Certified correlations of a spin-(½, ½, ½, 1) Heisenberg strip with four sites, one pentagon and one pendant spin per cell

Each cell n ∈ ℤ has spins aₙ, bₙ, cₙ and dₙ of lengths ½, ½, ½ and 1 (ħ = 1), and

H = Σₙ [aₙ·bₙ + aₙ·dₙ + dₙ·aₙ₊₁ + bₙ·cₙ + bₙ·bₙ₊₁].

Bound the mean of O = bₙ·dₙ, averaged over n, in every ground state, and then other correlations.

Bounds, including those on probabilities, are rounded outwards (lower ones down, upper ones up). Widths and probabilities come from the printed bounds.

The spectrum of O runs from −1 to 0.5. A matrix-product state of bond dimension χ = 48 has energy at most U = −2.3716 per cell. A ground state of H is a trial state for H + tΣₙO, so if that operator's energy is at least L(t), then t⟨O⟩ ≥ L(t) − U.

For t = 1, that operator is the sum of the translates of

K = a₂·b₂ + a₂·d₂ + d₁·a₂ + 0.25 b₁·c₁ + 0.75 b₂·c₂ + b₁·b₂ + 0.25 b₁·d₁ + 0.75 b₂·d₂.

The lowest sectors of K begin at −2.615 for total spin ½, −2.669 for 3/2 and −2.481 for 5/2. So ⟨O⟩ ≥ (−2.669 + 2.3716)/1 ≥ −0.298.

For t = −1, take

K = a₂·b₂ + a₂·d₂ + d₁·a₂ + 0.5 b₁·c₁ + 0.5 b₂·c₂ + b₁·b₂ − 0.75 b₁·d₁ − 0.25 b₂·d₂.

The lowest sectors of K begin at −2.534 for total spin ½, −2.725 for 3/2 and −2.486 for 5/2. So ⟨O⟩ ≤ (−2.725 + 2.3716)/(−1) ≤ 0.354.

Averaged over translations, any state's density matrix on the consecutive sites a₁, b₁, c₁, d₁, a₂, b₂, c₂, d₂, a₃, b₃ (written a₁…b₃) has equal marginals on its first and last six spins. Minimizing the energy over all such matrices, at round values of t picked with hindsight from the optimization below, gives:

t | L(t) | ⟨O⟩
−2 | −3.043 | ≤ 0.336
−1 | −2.661 | ≤ 0.290
−0.5 | −2.518 | ≤ 0.293
0.2 | −2.4238 | ≥ −0.261
0.5 | −2.436 | ≥ −0.129
1 | −2.557 | ≥ −0.186

With t optimized for each side, and shown rounded, the interval closes as follows. Each row rests on separate certificates, which are not printed. Widths are fractions of the operator's spectral range.

best cluster tried of each length, by L(0) | L(0) | best t (lower, upper) | ⟨O⟩ | width | time
a₁…b₂ | −3.032 | 1.738, −6.8 | −0.483 to 0.486 | 65% | 0.1 s
b₁…d₂ | −2.544 | 0.87, −1.35 | −0.289 to 0.344 | 42% | 0.3 s
b₁…a₃ | −2.540 | 0.9127, −1.33 | −0.278 to 0.342 | 41% | 0.4 s
b₁…b₃ | −2.438 | 0.539, −0.744 | −0.135 to 0.290 | 28% | 0.6 s
a₁…b₃ | −2.435 | 0.55, −0.727 | −0.127 to 0.282 | 27% | 2 s

Without any U, a₁…b₃ allows −1 to 0.5; with U = −1.558 (χ = 1), −0.853 to 0.5; with U = −2.054 (χ = 2), −0.499 to 0.475; with U = −2.313 (χ = 4), −0.218 to 0.346; with U = −2.36299 (χ = 8), −0.142 to 0.294.

The same method bounds other means. The last two columns, from the density matrix that gives L(0) and from the trial state, are uncertified.

operator | spectral range | proved on a₁…b₃ | width | at L(0) | trial state
aₙ·bₙ | 1 | −0.256 to 0.012 | 27% | −0.111 | −0.126
aₙ·dₙ | 1.5 | −0.883 to −0.514 | 25% | −0.732 | −0.709
bₙ·cₙ | 1 | −0.727 to −0.401 | 33% | −0.604 | −0.633
bₙ·bₙ₊₁ | 1 | −0.412 to −0.051 | 36% | −0.253 | −0.194
cₙ·dₙ | 1.5 | −0.379 to 0.158 | 36% | −0.103 | −0.125
aₙ·cₙ | 1 | −0.036 to 0.188 | 22% | 0.091 | 0.104
bₙ·dₙ | 1.5 | −0.127 to 0.282 | 27% | 0.090 | 0.108
cₙ·aₙ₊₁ | 1 | −0.119 to 0.118 | 24% | 0.010 | 0.013
bₙ·aₙ₊₁ | 1 | −0.127 to 0.097 | 22% | −0.005 | −0.009

These averages over n have consequences. The spins aₙ and dₙ are entangled for at least some n, as −0.514 < −0.5, the limit for separable states. The spins bₙ and cₙ are entangled for at least some n, as −0.401 < −0.25, and form a singlet with mean probability 65.1 to 97.7%. The signs of ⟨aₙ·bₙ⟩, ⟨cₙ·dₙ⟩, ⟨aₙ·cₙ⟩, ⟨bₙ·dₙ⟩, ⟨cₙ·aₙ₊₁⟩ and ⟨bₙ·aₙ₊₁⟩ stay open.